Choosing operators to bound an electron attachment energy: 4 electrons in 5 orbitals of [H₂Al···H···H]⁺ with H1 2.84 Å from Al and 0.78 Å from H5

The reacting complex [H₂Al···H···H]⁺, with H1 2.84 Å from Al and 0.78 Å from H5, in a straight line. Bond lengths in Å: Al–H4 1.55. We keep 4 electrons in 5 localized RHF/6-31G* orbitals, and freeze the other 12. Filled in the mean field: 1 = σ(H1–H5), 2 = σ(Al–H4). Empty: 3 = p(Al), 4 = σ*(Al–H4), 5 = σ*(H1–H5).

Let a_p and b_p remove an up and a down electron from orbital p, and E_pq = a_p†a_q + b_p†b_q. Then H = Σ h_pq E_pq + ½ Σ (pq|rs) (E_pq E_rs − δ_qr E_ps) is defined by these rounded integrals, with h_pq = h_qp and (pq|rs) = (qp|rs) = (rs|pq). Any others are set to zero. That can drop small repulsion integrals, apart from their mean field, which we add to h. With that and the rounding, this H is only a model of the active space. Energies are in millihartree.
h11 = −1698, h22 = −1560, h33 = −1115, h44 = −996, h55 = −1002, h12 = −3, h13 = 35, h14 = −3, h15 = −50, h23 = −19, h24 = 62, h25 = 1, h34 = −132, h35 = −67, h45 = 4
(11|11) = 629, (11|22) = 141, (11|33) = 206, (11|44) = 150, (11|55) = 618, (22|22) = 538, (22|33) = 285, (22|44) = 476, (22|55) = 138, (33|33) = 328, (33|44) = 281, (33|55) = 201, (44|44) = 461, (44|55) = 147, (55|55) = 653
(13|13) = 13, (15|15) = 167, (23|23) = 24, (24|24) = 119, (34|34) = 24, (35|35) = 5
(11|12) = −2, (11|13) = −59, (11|14) = −8, (11|15) = 15, (11|23) = 19, (11|24) = 15, (11|25) = 4, (11|34) = 14, (11|45) = −4, (22|12) = −3, (22|13) = 13, (22|14) = 7, (22|15) = 17, (22|23) = −19, (22|24) = −93, (22|25) = −6, (22|34) = 9, (22|35) = −8, (33|12) = 3, (33|13) = 16, (33|14) = 3, (33|15) = 34, (33|23) = 11, (33|24) = 29, (33|25) = −2, (33|34) = 9, (33|35) = −5, (44|12) = −2, (44|13) = 13, (44|14) = 6, (44|15) = 19, (44|23) = −6, (44|24) = −99, (44|25) = −5, (44|34) = 11, (44|35) = −7, (55|12) = −2, (55|13) = −57, (55|14) = −7, (55|15) = −13, (55|23) = 18, (55|24) = 15, (55|25) = 4, (55|34) = 13, (55|35) = 3, (55|45) = −4
(12|15) = 2, (12|23) = 2, (12|24) = 3, (13|15) = 3, (13|23) = 2, (13|24) = 2, (13|34) = 2, (13|35) = 2, (14|34) = 2, (15|23) = 5, (15|24) = 4, (15|25) = −2, (15|34) = 4, (15|35) = −21, (15|45) = −3, (23|24) = 14, (23|34) = 19, (24|34) = 8, (24|45) = −3

Let E₁ be the lowest energy of this finite-basis H for 4 electrons with total spin 0 (sector 1), and E₂ that for 5 electrons with total spin 1/2 (sector 2), in the same orbitals. To bound E₂ − E₁ we need both energies from both sides. ⟨H⟩ is linear in the moments γ_pq = ⟨E_pq⟩ and Γ(pq|rs) = ⟨E_pq E_rs⟩ − δ_qr γ_ps, the spin-free one- and two-electron reduced density matrices (RDMs). As H is real, we can take the state to be real, with γ_pq = γ_qp and Γ(pq|rs) = Γ(rs|pq) = Γ(qp|sr). Minimizing ⟨H⟩ over all values of the moments that meet a chosen set of necessary conditions is a semidefinite program, and gives a lower bound (the variational 2-RDM method, or bootstrap).

Our operators are the excitations E_pq, the triplet excitations M_pq = √6 b_p†a_q, the singlet pairs S_pq = b_q a_p + b_p a_q, the triplet pairs T_pq = √6 a_q a_p, the hole pairs S† and T†, and c_p = √2 a_p and c†. The square roots only clear fractions. Averaging a state over all directions of its spin leaves γ and Γ unchanged, so we always do so, for trial states too. Then γ and Γ determine the averages of our operators' products. Normal ordering gives
⟨E_pq†E_rs⟩ = δ_pr γ_qs + Γ(qp|rs)
⟨M_pq†M_rs⟩ = 3δ_pr γ_qs − Γ(qp|rs) − 2Γ(qs|rp)
⟨S_pq†S_rs⟩ = Γ(pr|qs) + Γ(ps|qr)
⟨T_pq†T_rs⟩ = Γ(pr|qs) − Γ(ps|qr)
For holes, add 2δ_pq w_rs + 2δ_rs w_pq − δ_ps w_rq − δ_rq w_ps to each Γ(pq|rs), where w = δ − γ.

The N-representability conditions that we impose are:
- Sum rules, two for the number of electrons and one for the total spin: in sector 1, Σ γ_pp = 4, Σ_r Γ(pq|rr) = 3γ_pq and Σ_r Γ(pr|rq) = 0, and in sector 2, Σ γ_pp = 5, Σ_r Γ(pq|rr) = 4γ_pq and Σ Γ(pq|qp) = −4.
- Box bounds: 0 ≤ γ_pp ≤ 2, 0 ≤ Γ(pp|qq) ≤ 4, and any other γ is within ±1 and Γ within ±2.
- ⟨A†A⟩ ≥ 0 for each single operator A above.
- The square O†O has ⟨O†O⟩ ≥ 0 for every real combination O of the operators in a chosen basis, so that their moment matrix ⟨A†B⟩ is positive semidefinite. It has a block for each type of operator, and the constant 1 counts as type E. Complete blocks give the P (S, T), Q (S†, T†) and G (E, M) conditions.

This H is small enough to diagonalize, so we do that first. To make a trial state for each sector, we take the main kets of its exact lowest state, and optimize and round their amplitudes. Each trial state, which we don't normalize, gives an upper bound. In its kets, pq creates the singlet pair a_p†b_q† + a_q†b_p†, pp creates a_p†b_p†, and a lone p creates a_p†.
ψ₁ = 200|11 22⟩ − 24|22 55⟩ − 23|11 44⟩ − 6|11 33⟩ − 6|11 34⟩ + 3|11 23⟩ + 3|44 55⟩ − 2|22 33⟩ − 2|22 35⟩ − |15 23⟩ + |34 55⟩
Its energy is U₁ ≈ −4820.052, and its correlation energy, counted from its first ket, is 35. The orbitals hold 1.97, 1.97, 0.00, 0.03 and 0.03 electrons.

ψ₂ = 200|11 22 3⟩ + 56|11 22 4⟩ + 30|11 22 5⟩ − 23|22 55 3⟩ − 21|11 44 3⟩ + 13|11 33 2⟩ + 10|11 34 2⟩ − 8|15 22 3⟩ + 8|22 33 1⟩ − 7|22 55 4⟩ − 4|22 55 1⟩ − 3|11 44 2⟩ − 3|11 44 5⟩ − 2|15 22 4⟩ + 2|22 34 1⟩ − 2|33 55 2⟩ + 2|44 55 3⟩ + |11 35 2⟩ − |34 55 2⟩
Its energy is U₂ ≈ −5034.328, and its correlation energy, counted from the determinant of its most occupied natural orbitals, is 32. The orbitals hold 1.97, 1.97, 0.91, 0.09 and 0.05 electrons, each rounded separately. We also solve each sector with complete blocks beforehand, and use those bounds and the exact energies to decide when to stop.

Each sector's gap is its U minus its lower bound, a gain is a rise of that bound, and the window on E₂ − E₁ is the sum of the two gaps. We use one basis for both sectors. We start with the operators that come nearest to annihilating ψ₁:
Block E: all but the constant, E11, E22, E31, E32, E41, E42, E51 and E52
Block M: all but M31, M32, M41, M42, M51 and M52
Block S: all but S11, S12 and S22
Block S†: all but S33†, S34†, S35†, S44†, S45† and S55†
Block T: all but T12
Block T†: all but T34†, T35† and T45†
Block c: c3, c4, c5
Block c†: c1†, c2†
The bounds are then −5565 and −5788.

At each step we look for single operators or groups of up to three that would rule out either sector's minimizer, and shortlist them by cheap estimates that use the trial states. We try each candidate by solving both sectors again, and keep the one that narrows the window most per operator. Those that we show or work through are picked afterwards: the winner, the best for each sector alone, and a sample that favours the better ones. We give each with the lowest eigenvalue that its block would have at each sector's minimizer. It can gain only where that is negative. Choices are made before rounding, and ties or very near ties are broken arbitrarily. Gains, losses and computed bounds follow from the rounded gaps, so a very small gain or loss shows as zero. Moments, matrix entries, weights and other diagnostics are each rounded from unrounded values, so they can disagree in the last digits, or show as zero when small. Numbers are computed in floating point unless they are called proved. Proved bounds are rounded outwards, and their differences come from the printed numbers. By the minimizer we mean the optimal moments, taken near their analytic centre if they aren't unique.

The dual solution is a certificate: it writes ⟨H⟩ as the bound plus nonnegative terms, such as weighted squares. A term's slack is its value in ψ, so the slacks add up to the gap and show where the bound, or ψ, falls short. In a tight certificate, an operator's square can therefore have a large weight only if the operator nearly annihilates ψ. A certificate's split into squares isn't unique, so squares that we quote in different places can come from different splits.

Step 1. The gaps are 745 and 754. We try 21 candidates, and show 9.
Sector 2. Slack in each block or other part of the certificate, leaving out any that rounds to zero: box bounds 715, E 9, M 6, S 11, S† 11, T 1, T† 1.
Sector 2. Terms with most slack, taking at most one from each block: 167(2 + Γ(15|15)) has 297; 119(2 + Γ(24|24)) has 215.
The minimizer in sector 2 has Γ(23|24) = −2 (0.03 in ψ₂; coefficient 28 in ⟨H⟩, counting every term with this moment), Γ(23|23) = −2 (0.00 in ψ₂; coefficient 24 in ⟨H⟩), γ22 = 1.96, γ33 = 0.90, γ34 = 0.27, γ44 = 0.12, Γ(23|32) = −0.87, Γ(23|42) = −0.27 and Γ(24|42) = −0.08. For O = E32 + 0.9 E23 + 0.9 E24,
⟨O†O⟩ = [γ22 + Γ(23|32)] + 0.81[γ33 + Γ(23|32)] + 0.81[γ44 + Γ(24|42)] + 1.8Γ(23|23) + 1.8Γ(23|24) + 1.62[γ34 + Γ(23|42)] = 1.09 + 0.02 + 0.03 − 3.60 − 3.60 + 0.00 = −6.06, against 1.2 in ψ₂.
add | eigenvalue in sector 1 | in sector 2 | gain in sector 1 | in sector 2
E31 | −3.2 | −3.5 | 55 | 53
E31, E32, E42 | −6.1 | −6.3 | 407 | 395
E31, E32, E51 | −6.2 | −6.4 | 477 | 467
E32 | −3.4 | −3.5 | 132 | 130
E42 | −3.4 | −3.2 | 293 | 279
M31, M32, M42 | −14 | −15 | 394 | 378
S11 | −5.5 | −5.3 | 349 | 333
S22 | −5.7 | −5.3 | 330 | 301
S34† | −3.7 | −4.0 | 57 | 55
We keep S11, which takes a singlet pair from σ(H1–H5). To see why S55 and S11 go together, note that S55|22 55⟩ = S11|11 22⟩. These kets have amplitudes −24 and 200 in ψ₁, so they cancel in S55 + 0.12 S11. Its square averages to 0.00010 in ψ₁, against 0.057 for S55 alone. The new certificate in sector 1 has S11 in the square of S55 + 0.15 S11 + 0.08 S33 + 0.04 S35 + …, with weight 276, and its cross terms with S11 supply all of the coefficient 167 of Γ(15|15) in ⟨H⟩.

Step 2. The gaps are 396 and 421. We try 22 candidates, and show 7.
Sector 2. Terms with most slack: 119(2 + Γ(24|24)) has 215; 28(2 + Γ(23|24)) has 57; 24(2 + Γ(23|23)) has 48.
The minimizer in sector 2 has Γ(23|24) = −2 (0.03 in ψ₂; coefficient 28 in ⟨H⟩), Γ(24|24) = −2 (−0.19 in ψ₂; coefficient 119 in ⟨H⟩), Γ(22|22) = 1.90, Γ(33|44) = 0.04, Γ(34|43) = 0.03, Γ(34|44) = −0.02 and Γ(44|44) = 0.01. For O = S22 + S34 + S44,
⟨O†O⟩ = 2Γ(22|22) + [Γ(33|44) + Γ(34|43)] + 2Γ(44|44) + 4Γ(23|24) + 4Γ(24|24) + 4Γ(34|44) = 3.80 + 0.07 + 0.02 − 8.00 − 8.00 − 0.08 = −12.19, against 3.3 in ψ₂.
add | eigenvalue 1 | eigenvalue 2 | gain 1 | gain 2
E31 | −2.0 | −2.3 | 16 | 20
E32, E42, E51 | −5.4 | −5.5 | 366 | 369
M52 | −7.3 | −5.9 | 29 | 23
S22 | −5.8 | −5.3 | 314 | 302
S33† | −4.0 | −5.4 | 55 | 60
S33†, S34†, S44† | −6.5 | −7.6 | 321 | 339
S55† | −2.9 | −2.6 | 14 | 26
We keep S22, which takes a singlet pair from σ(Al–H4). Note that S44|11 44⟩ = S22|11 22⟩. These kets have amplitudes −23 and 200 in ψ₁, so they cancel in S44 + 0.12 S22. Its square averages to 0.00012 in ψ₁, against 0.052 for S44 alone. The new certificate in sector 1 has S22 in the square of S44 + 0.24 S34 + 0.2 S33 + 0.2 S22 + …, with weight 151, and its cross terms with S22 supply all of the coefficient 119 of Γ(24|24) in ⟨H⟩.

Step 3. The gaps are 81.6 and 118.8. We try 22 candidates, and show 6.
The minimizer in sector 2 has Γ(15|25) = 2 (0.00 in ψ₂; coefficient −4 in ⟨H⟩), γ22 = 1.90, γ55 = 0.14, Γ(11|55) = 0.06, Γ(15|51) = −0.03, Γ(22|55) = 0.24 and Γ(25|52) = −0.13. For O = M15 + 0.7 M52,
⟨O†O⟩ = [3γ55 − 2Γ(11|55) − Γ(15|51)] + 0.49[3γ22 − 2Γ(22|55) − Γ(25|52)] − 4.2Γ(15|25) = 0.33 + 2.62 − 8.40 = −5.45, against 2.9 in ψ₂.
add | eigenvalue 1 | eigenvalue 2 | gain 1 | gain 2
E32 | −2.0 | −2.3 | 25.5 | 32.6
E51 | −2.6 | −2.7 | 42.3 | 46.3
M51 | −4.4 | −4.5 | 8.2 | 8.9
M52 | −5.9 | −5.9 | 25.4 | 20.9
S44† | −0.11 | −0.27 | 8.6 | 23.2
T35†, T45† | −1.2 | −1.6 | 0.3 | 3.6
We keep E51, which moves an electron from σ(H1–H5) to σ*(H1–H5). Note that E15|22 55 3⟩ = E51|11 22 3⟩. These kets have amplitudes −23 and 200 in ψ₂, so they cancel in E15 + 0.12 E51. Its square averages to 0.0068 in ψ₂, against 0.032 for E15 alone. The new certificate in sector 2 has E51 in the square of E15 + 0.32 E13 + 0.26 E51 + 0.24 E23 + …, with weight 80, and its cross terms with E51 supply all of the coefficient 10 of Γ(15|23) in ⟨H⟩.

Step 4. The gaps are 39.3 and 72.5. We try 19 candidates, and show 7.
Sector 1. Terms with most slack: 4.0(2 + Γ(13|23)) has 8; 4.0(2 + Γ(13|24)) has 8; the square of S55 + 0.21 S11 + 0.2 S33 + 0.16 S44 + … with weight 162 has 5.
The minimizer in sector 2 has Γ(11|11) = 1.78 (1.96 in ψ₂), Γ(15|15) = −0.40 (−0.22 in ψ₂; coefficient 167 in ⟨H⟩), γ11 = 1.890, γ55 = 0.13 and Γ(55|55) = 0.09. For O = S11† + 0.2 S55†,
⟨O†O⟩ = [4 − 4γ11 + 2Γ(11|11)] + 0.04[4 − 4γ55 + 2Γ(55|55)] + 0.8Γ(15|15) = 0.000 + 0.146 − 0.320 = −0.174, against 0.028 in ψ₂.
add | eigenvalue 1 | eigenvalue 2 | gain 1 | gain 2
E31 | −2.0 | −2.3 | 15.6 | 18.2
E32 | −1.3 | −1.6 | 8.4 | 13.7
E32, E42 | −2.1 | −2.4 | 17.9 | 29.6
E42 | −1.3 | −1.3 | 9.4 | 16.2
S44† | −0.10 | −0.27 | 8.1 | 22.5
S55† | −0.13 | −0.18 | 14.5 | 19.7
T12 | −0.67 | −0.72 | 0.1 | 0.2
We keep S55†, which puts a singlet pair into σ*(H1–H5). Note that S11†|22 55 3⟩ = S55†|11 22 3⟩. These kets have amplitudes −23 and 200 in ψ₂, so they cancel in S11† + 0.12 S55†. Its square averages to 0.00024 in ψ₂, against 0.051 for S11† alone. The new certificate in sector 2 has S55† in the square of S11† − 0.54 S15† − 0.27 S13† + 0.17 S55† + …, with weight 127, and its cross terms with S55† supply 85 of the coefficient 167 of Γ(15|15) in ⟨H⟩.

Step 5. The gaps are 24.77 and 52.8. We try 17 candidates, and show 7.
Sector 1. Slack by part: box bounds 16.0, E 2.1, M 1.4, S 2.1, S† 3.0, T 0.2.
Sector 1. Terms with most slack: 4.0(2 + Γ(13|23)) has 8; 4.0(2 + Γ(13|24)) has 8.
Sector 1. The off-diagonal moments that lower the minimizer's energy most, relative to ψ₁, are Γ(13|23) = −2 (0.00 in ψ₁; coefficient 4 in ⟨H⟩), Γ(13|24) = −2 (0.00 in ψ₁; coefficient 4 in ⟨H⟩) and Γ(24|24) = −0.29 (−0.23 in ψ₁; coefficient 119 in ⟨H⟩).
Sector 2. Slack by part: box bounds 16, E 5, M 2, S 23, S† 6, T† 1.
Sector 2. Terms with most slack: the square of S44 + 0.54 S34 + 0.44 S24 + 0.39 S33 + … with weight 55 has 18; 4.0(2 + Γ(13|24)) has 8.
The minimizer in sector 2 has Γ(13|23) = −2 (0.00 in ψ₂; coefficient 4 in ⟨H⟩), γ11 = 1.92, γ33 = 0.89, Γ(13|31) = −0.82 and Γ(23|32) = −0.83. For O = E23 + 0.8 E31,
⟨O†O⟩ = [γ33 + Γ(23|32)] + 0.64[γ11 + Γ(13|31)] + 1.6Γ(13|23) = 0.06 + 0.70 − 3.20 = −2.44, against 0.70 in ψ₂.
add | eigenvalue 1 | eigenvalue 2 | gain 1 | gain 2
E22 | −0.0026 | −0.072 | 0.07 | 1.1
E31 | −2.0 | −2.3 | 15.60 | 17.8
E32 | −1.3 | −1.6 | 8.31 | 13.5
M32 | −4.8 | −5.8 | 11.17 | 17.1
S12 | −3.6 | −3.5 | 7.96 | 8.4
S34† | −1.2 | −1.6 | 0.81 | 5.0
S44† | −0.078 | −0.22 | 4.00 | 18.2
We keep E31, which moves an electron from σ(H1–H5) to p(Al).

Step 6. The gaps are 9.17 and 35.0. We try 25 candidates, and show 7.
The minimizer in sector 2 has γ44 = 0.18 (0.09 in ψ₂). For A = T24†, B = T14† and C = T34†,
⟨A†A⟩ = 6 − 3γ22 − 3γ44 + Γ(22|44) − Γ(24|42) = 0.012
⟨A†B⟩ = −3γ12 + Γ(12|44) − Γ(14|42) = 0.01, ⟨B†B⟩ = 6 − 3γ11 − 3γ44 + Γ(11|44) − Γ(14|41) = 0.13
⟨A†C⟩ = −3γ23 + Γ(23|44) − Γ(24|43) = 0.37, ⟨B†C⟩ = −3γ13 + Γ(13|44) − Γ(14|43) = 0.42, ⟨C†C⟩ = 6 − 3γ33 − 3γ44 + Γ(33|44) − Γ(34|43) = 2.83
So O = A + 0.4B − 0.2C has ⟨O†O⟩ = −0.061, against 0.059 in ψ₂.
add | eigenvalue 1 | eigenvalue 2 | gain 1 | gain 2
M32 | −0.017 | −0.35 | 0.23 | 6.9
M52 | −0.026 | −0.0021 | 0.13 | 0.0
S12 | −0.068 | −0.035 | 0.20 | 0.5
S33†, S34†, S44† | −0.11 | −0.75 | 5.87 | 26.7
S44† | −0.077 | −0.22 | 4.04 | 17.8
T34† | 0.0022 | −0.075 | 0.00 | 0.9
T34†, T35†, T45† | −0.00082 | −0.10 | 0.00 | 3.0
We keep S44†, which puts a singlet pair into σ*(Al–H4). Note that S22†|11 44 3⟩ = S44†|11 22 3⟩. These kets have amplitudes −21 and 200 in ψ₂, so they cancel in S22† + 0.1 S44†. Its square averages to 0.00043 in ψ₂, against 0.040 for S22† alone. The new certificate in sector 2 has S44† in the square of S22† − 0.59 S24† − 0.28 S23† + 0.16 S44† + …, with weight 108, and its cross terms with S44† supply 70 of the coefficient 119 of Γ(24|24) in ⟨H⟩.

Step 7. The gaps are 5.13 and 17.20. We try 26 candidates, and show 6.
The minimizer in sector 1 has Γ(22|22) = 1.937 (1.968 in ψ₁). For A = S22†, B = S34†, C = S44† and D = S33†,
⟨A†A⟩ = 4 − 4γ22 + 2Γ(22|22) = 0.061
⟨A†B⟩ = 2Γ(23|24) = −0.20, ⟨B†B⟩ = 2 − γ33 − γ44 + Γ(33|44) + Γ(34|43) = 1.96
⟨A†C⟩ = 2Γ(24|24) = −0.47, ⟨B†C⟩ = −2γ34 + 2Γ(34|44) = −0.01, ⟨C†C⟩ = 4 − 4γ44 + 2Γ(44|44) = 3.92
⟨A†D⟩ = 2Γ(23|23) = −0.24, ⟨B†D⟩ = −2γ34 + 2Γ(33|34) = −0.02, ⟨C†D⟩ = 2Γ(34|34) = 0.03, ⟨D†D⟩ = 4 − 4γ33 + 2Γ(33|33) = 3.95
So O = A + 0.1B + 0.1C + 0.06D has ⟨O†O⟩ = −0.029, against 0.0079 in ψ₁.
add | eigenvalue 1 | eigenvalue 2 | gain 1 | gain 2
E42 | −0.060 | −0.069 | 1.55 | 1.82
M32, M51 | −0.070 | −0.25 | 0.18 | 3.75
M41 | −0.036 | −0.037 | 0.03 | 0.00
S33† | −0.017 | −0.38 | 0.78 | 4.28
S33†, S34† | −0.043 | −0.55 | 1.83 | 8.86
T45† | −0.00037 | −0.0019 | 0.00 | 0.04
We keep S33† and S34†. The new certificate in sector 2 has S34† in the square of S15† + 0.56 S22† − 0.51 S24† + 0.18 S34† + 0.18 S33† + …, with weight 97, and its cross terms with S34† supply 12 of the coefficient 18 of Γ(33|34) in ⟨H⟩.

Step 8. The gaps are 3.30 and 8.34. We try 22 candidates, and show 9.
Sector 1. Slack by part: E 2.29, M 0.17, S 0.25, S† 0.43, T 0.16.
Sector 1. Terms with most slack: the square of E43 + 0.67 E23 + 0.65 E24 + 0.33 E33 + … with weight 53 has 2.2.
The minimizer in sector 1 has Γ(15|24) = −0.20 (0.00 in ψ₁; coefficient 8 in ⟨H⟩). For A = E15, B = E24, C = E42 and D = E51,
⟨A†A⟩ = γ55 + Γ(15|51) = 0.029
⟨A†B⟩ = Γ(15|42) = 0.026, ⟨B†B⟩ = γ44 + Γ(24|42) = 0.031
⟨A†C⟩ = Γ(15|24) = −0.20, ⟨B†C⟩ = Γ(24|24) = −0.24, ⟨C†C⟩ = γ22 + Γ(24|42) = 1.96
⟨A†D⟩ = Γ(15|15) = −0.24, ⟨B†D⟩ = Γ(15|24) = −0.20, ⟨C†D⟩ = Γ(15|42) = 0.03, ⟨D†D⟩ = γ11 + Γ(15|51) = 1.97
So O = A + 0.9B + 0.2C + 0.2D has ⟨O†O⟩ = −0.074, against 0.034 in ψ₁.
add | eigenvalue 1 | eigenvalue 2 | gain 1 | gain 2
E11 | −0.00062 | −0.031 | 0.02 | 0.38
E11, E32, E42 | −0.064 | −0.072 | 2.11 | 2.47
E22 | −0.00062 | −0.028 | 0.02 | 0.52
E32 | −0.020 | −0.036 | 0.68 | 0.58
E42 | −0.053 | −0.045 | 1.40 | 0.99
M31 | −0.0066 | −0.044 | 0.04 | 0.34
M32, M51 | −0.046 | −0.030 | 0.11 | 0.48
M52 | −0.030 | −0.029 | 0.10 | 0.01
S12 | −0.035 | −0.033 | 0.12 | 0.29
We keep E42, which moves an electron from σ(Al–H4) to σ*(Al–H4).

Step 9. The gaps are 1.901 and 7.35. We try 20 candidates, and show 7.
Sector 2. Terms with most slack: the square of E15 − 0.56 E35 + 0.56 E23 − 0.4 E21 + … with weight 37 has 1.3; the square of S34 − 0.35 S15 + 0.3 S44 + 0.26 S14 + … with weight 42 has 0.8.
The minimizer in sector 2 has Γ(15|23) = −0.168 (0.00 in ψ₂; coefficient 10 in ⟨H⟩), γ11 = 1.96, γ22 = 1.96, γ55 = 0.058, Γ(15|15) = −0.238, Γ(15|32) = 0.03, Γ(15|51) = −0.019 and Γ(23|32) = −0.88. For O = E15 + 0.2 E32 + 0.12 E51,
⟨O†O⟩ = [γ55 + Γ(15|51)] + 0.04[γ22 + Γ(23|32)] + 0.0144[γ11 + Γ(15|51)] + 0.4Γ(15|23) + 0.24Γ(15|15) + 0.048Γ(15|32) = 0.0390 + 0.0432 + 0.0280 − 0.0672 − 0.0571 + 0.0014 = −0.0127, against 0.050 in ψ₂.
add | eigenvalue 1 | eigenvalue 2 | gain 1 | gain 2
1 | −0.0047 | −0.016 | 0.234 | 0.39
E11 | −0.0047 | −0.023 | 0.234 | 0.32
E32 | −0.016 | −0.051 | 0.646 | 1.13
M42 | −0.018 | −0.027 | 0.022 | 0.37
M51 | −0.029 | −0.028 | 0.079 | 0.25
S35† | −0.018 | −0.082 | 0.262 | 1.01
T34† | 0 | −0.0062 | 0.000 | 0.06
We keep E32, which moves an electron from σ(Al–H4) to p(Al).

Step 10. The gaps are 1.255 and 6.22. We try 19 candidates, and show 7.
Sector 1. Slack by part: E 0.32, M 0.18, S 0.28, S† 0.36, T 0.12.
Sector 1. Terms with most slack: the square of S11† − 0.16 S13† + 0.12 S55† + 0.09 S22† + … with weight 111 has 0.23; the square of E15 + 0.3 E13 + 0.17 E23 + 0.13 E51 + … with weight 131 has 0.23; the square of S23 − 0.74 S15 + 0.47 S24 + 0.31 S55 + … with weight 51 has 0.15.
Sector 2. Off the diagonal, the energy is lowered most by Γ(24|24) = −0.222 (−0.190 in ψ₂; coefficient 119 in ⟨H⟩), γ13 = −0.08 (−0.03 in ψ₂; coefficient 70 in ⟨H⟩) and Γ(13|22) = −0.17 (−0.06 in ψ₂; coefficient 26 in ⟨H⟩).
The minimizer in sector 2 has Γ(22|24) = −0.050 (−0.041 in ψ₂; coefficient −186 in ⟨H⟩). For A = M22, B = M24 and C = M32,
⟨A†A⟩ = 3γ22 − 3Γ(22|22) = 0.0159
⟨A†B⟩ = 3γ24 − 3Γ(22|24) = 0.022, ⟨B†B⟩ = 3γ44 − 2Γ(22|44) − Γ(24|42) = 0.09
⟨A†C⟩ = −3Γ(22|23) = 0.224, ⟨B†C⟩ = −3Γ(23|24) = −0.02, ⟨C†C⟩ = 3γ22 − 2Γ(22|33) − Γ(23|32) = 3.22
So O = A − 0.2B − 0.07C has ⟨O†O⟩ = −0.0054, against 0.0062 in ψ₂.
add | eigenvalue 1 | eigenvalue 2 | gain 1 | gain 2
E41 | −0.00041 | −0.0029 | 0.005 | 0.12
M31, M32, M51 | −0.044 | −0.022 | 0.144 | 0.42
M32 | −0.0039 | −0.019 | 0.038 | 0.31
M32, M42, M51 | −0.049 | −0.038 | 0.102 | 0.79
S35† | −0.0072 | −0.029 | 0.238 | 0.75
T12 | −0.018 | −0.0013 | 0.131 | 0.03
T35† | −0.0035 | −0.025 | 0.055 | 0.70
We keep S35†, which puts a singlet pair into p(Al) and σ*(H1–H5).

Step 11. The gaps are 1.017 and 5.47. We try 20 candidates, and show 7.
The minimizer in sector 1 has γ14 = −0.05 (0.00 in ψ₁; coefficient −6 in ⟨H⟩) and γ25 = −0.06 (0.00 in ψ₁; coefficient 2 in ⟨H⟩). For A = S15†, B = S24† and C = S45†,
⟨A†A⟩ = 2 − γ11 − γ55 + Γ(11|55) + Γ(15|51) = 0.0009
⟨A†B⟩ = Γ(12|54) + Γ(14|52) = 0.0000, ⟨B†B⟩ = 2 − γ22 − γ44 + Γ(22|44) + Γ(24|42) = 0.006
⟨A†C⟩ = −γ14 + Γ(14|55) + Γ(15|54) = 0.050, ⟨B†C⟩ = −γ25 + Γ(24|45) + Γ(25|44) = 0.058, ⟨C†C⟩ = 2 − γ44 − γ55 + Γ(44|55) + Γ(45|54) = 1.95
So O = A + 0.3B − 0.03C has ⟨O†O⟩ = −0.00085, against 0.0027 in ψ₁.
add | eigenvalue 1 | eigenvalue 2 | gain 1 | gain 2
1 | −0.0019 | −0.019 | 0.050 | 0.34
E11 | −0.0019 | −0.027 | 0.049 | 0.36
E11, E22, E41 | −0.0039 | −0.030 | 0.267 | 1.25
M42 | −0.0063 | −0.020 | 0.011 | 0.45
M51 | −0.016 | −0.0051 | 0.050 | 0.01
S12 | −0.012 | −0.0031 | 0.178 | 0.06
S45† | −0.0023 | −0.010 | 0.039 | 0.17
We keep E11, E22 and E41. The new certificate in sector 2 has E22 in the square of E55 + 0.96 E11 − 0.72 E22 − 0.68 E44 + …, with weight 101.

Step 12. The gaps are 0.750 and 4.22. We try 14 candidates, and show 10.
Sector 1. Slack by part: E 0.39, M 0.05, S 0.15, S† 0.10, T 0.06.
Sector 1. Terms with most slack: the square of E13 + 0.59 E22 − 0.58 E11 − 0.58 E55 + … with weight 34 has 0.11; the square of S15 − 0.89 S23 − 0.36 S55 + 0.26 S25 + … with weight 36 has 0.08.
The minimizer in sector 1 has Γ(13|25) = −0.12 (0.01 in ψ₁; coefficient 0 in ⟨H⟩). For A = E13, B = E14 and C = E52,
⟨A†A⟩ = γ33 + Γ(13|31) = 0.0043
⟨A†B⟩ = γ34 + Γ(13|41) = 0.0053, ⟨B†B⟩ = γ44 + Γ(14|41) = 0.013
⟨A†C⟩ = Γ(13|25) = −0.116, ⟨B†C⟩ = Γ(14|25) = −0.01, ⟨C†C⟩ = γ22 + Γ(25|52) = 1.95
So O = A − 0.3B + 0.06C has ⟨O†O⟩ = −0.0043, against 0.0086 in ψ₁.
add | eigenvalue 1 | eigenvalue 2 | gain 1 | gain 2
E52 | −0.0078 | −0.0014 | 0.131 | 0.04
M31 | −0.0012 | −0.0017 | 0.029 | 0.06
M32 | −0.0018 | −0.014 | 0.029 | 0.48
M41 | −0.000077 | −0.00026 | 0.002 | 0.01
M42 | −0.00086 | −0.023 | 0.005 | 1.63
M42, M51 | −0.036 | −0.050 | 0.085 | 2.43
M51 | −0.034 | −0.019 | 0.070 | 0.66
M52 | −0.011 | −0.0011 | 0.113 | 0.02
S12 | −0.012 | −0.0018 | 0.157 | 0.04
T34† | 0.0007 | −0.0066 | 0.000 | 0.26
We keep M42, which moves an electron from σ(Al–H4) to σ*(Al–H4) and flips its spin. The new certificate in sector 2 has M42 in the square of M24 − 0.21 M34 − 0.14 M22 − 0.1 M42 + …, with weight 131, and its cross terms with M42 supply 81 of the coefficient 119 of Γ(24|24) in ⟨H⟩.

Step 13. The gaps are 0.745 and 2.594. We try 14 candidates, and show 7.
Sector 2. Slack by part: E 0.76, M 1.05, S 0.36, S† 0.32, T 0.10.
Sector 2. Terms with most slack: the square of M24 + 0.35 M11 − 0.26 M55 − 0.2 M15 + … with weight 90 has 0.41; the square of E55 − E15 + 0.86 E11 − 0.61 E22 + … with weight 70 has 0.40; the square of S34 + 0.83 S55 + 0.52 S35 − 0.39 S44 + … with weight 12 has 0.21.
The minimizer in sector 2 has Γ(13|35) = 0.13 (0.03 in ψ₂; coefficient 4 in ⟨H⟩) and Γ(11|55) = 0.053 (0.044 in ψ₂). For A = M15, B = M51 and C = M33,
⟨A†A⟩ = 3γ55 − 2Γ(11|55) − Γ(15|51) = 0.082
⟨A†B⟩ = −3Γ(15|15) = 0.694, ⟨B†B⟩ = 3γ11 − 2Γ(11|55) − Γ(15|51) = 5.82
⟨A†C⟩ = −2Γ(13|35) − Γ(15|33) = −0.22, ⟨B†C⟩ = −2Γ(13|35) − Γ(15|33) = −0.22, ⟨C†C⟩ = 3γ33 − 3Γ(33|33) = 2.70
So O = A − 0.1B + 0.07C has ⟨O†O⟩ = −0.013, against 0.017 in ψ₂.
add | eigenvalue 1 | eigenvalue 2 | gain 1 | gain 2
M51 | −0.034 | −0.020 | 0.080 | 0.807
M52 | −0.011 | −0.00080 | 0.131 | 0.018
S12 | −0.012 | −0.00076 | 0.169 | 0.030
S45† | −0.00047 | −0.0073 | 0.012 | 0.068
T12 | −0.0073 | −0.00090 | 0.144 | 0.007
T34†, T35†, T45† | −0.00071 | −0.00054 | 0.002 | 0.001
T35†, T45† | −0.000054 | −0.00022 | 0.000 | 0.000
We keep M51, which moves an electron from σ(H1–H5) to σ*(H1–H5) and flips its spin.

With 16 operators added, the gaps are 0.665 and 1.787. We stop here, because little is left to gain in this way. Complete blocks would leave 0.499 and 1.567.

The sum-of-squares certificate for the conditions that we chose, rounded to rational numbers and verified in exact arithmetic, proves E₁ ≥ −4820.718. These are some of its main squares:
weight | operator | slack
264 | E15 + 0.12 E51 + 0.03 E11 + … | 0.07
211 | E24 + 0.18 E43 − 0.13 E44 + 0.11 E42 + … | 0.07
101 | S11† − 0.26 S15† + 0.12 S55† − 0.07 S13† + … | 0.05
87 | S55 − 0.16 S35 − 0.13 S13 + 0.12 S11 + … | 0.01
Since E15 takes an electron from the nearly empty σ*(H1–H5), it nearly annihilates ψ₁, and its square averages to only 0.029 there.

The sum-of-squares certificate for the conditions that we chose, rounded to rational numbers and verified in exact arithmetic, proves E₂ ≥ −5036.116. These are some of its main squares:
weight | operator | slack
147 | M15 − 0.29 M11 − 0.22 M55 − 0.11 M51 + … | 0.17
130 | M24 − 0.21 M34 − 0.16 M22 − 0.1 M42 + … | 0.35
127 | E55 + 0.97 E11 − 0.81 E44 − 0.8 E22 + … | 0.12
95 | S24 − 0.29 S23 − 0.23 S44 − 0.22 S34 + … | 0.03
Since M15 puts an electron into the nearly full σ(H1–H5), it nearly annihilates ψ₂, and its square averages to only 0.078 there.

With the trial states, we have proved −4820.718 ≤ E₁ ≤ −4820.052 and −5036.116 ≤ E₂ ≤ −5034.328, and so −216.064 ≤ E₂ − E₁ ≤ −213.610. In particular, sector 2 is the lower. This holds for this rounded H, and is not a bound for the real molecule. Our earlier diagonalization gave E₂ − E₁ ≈ −214.501.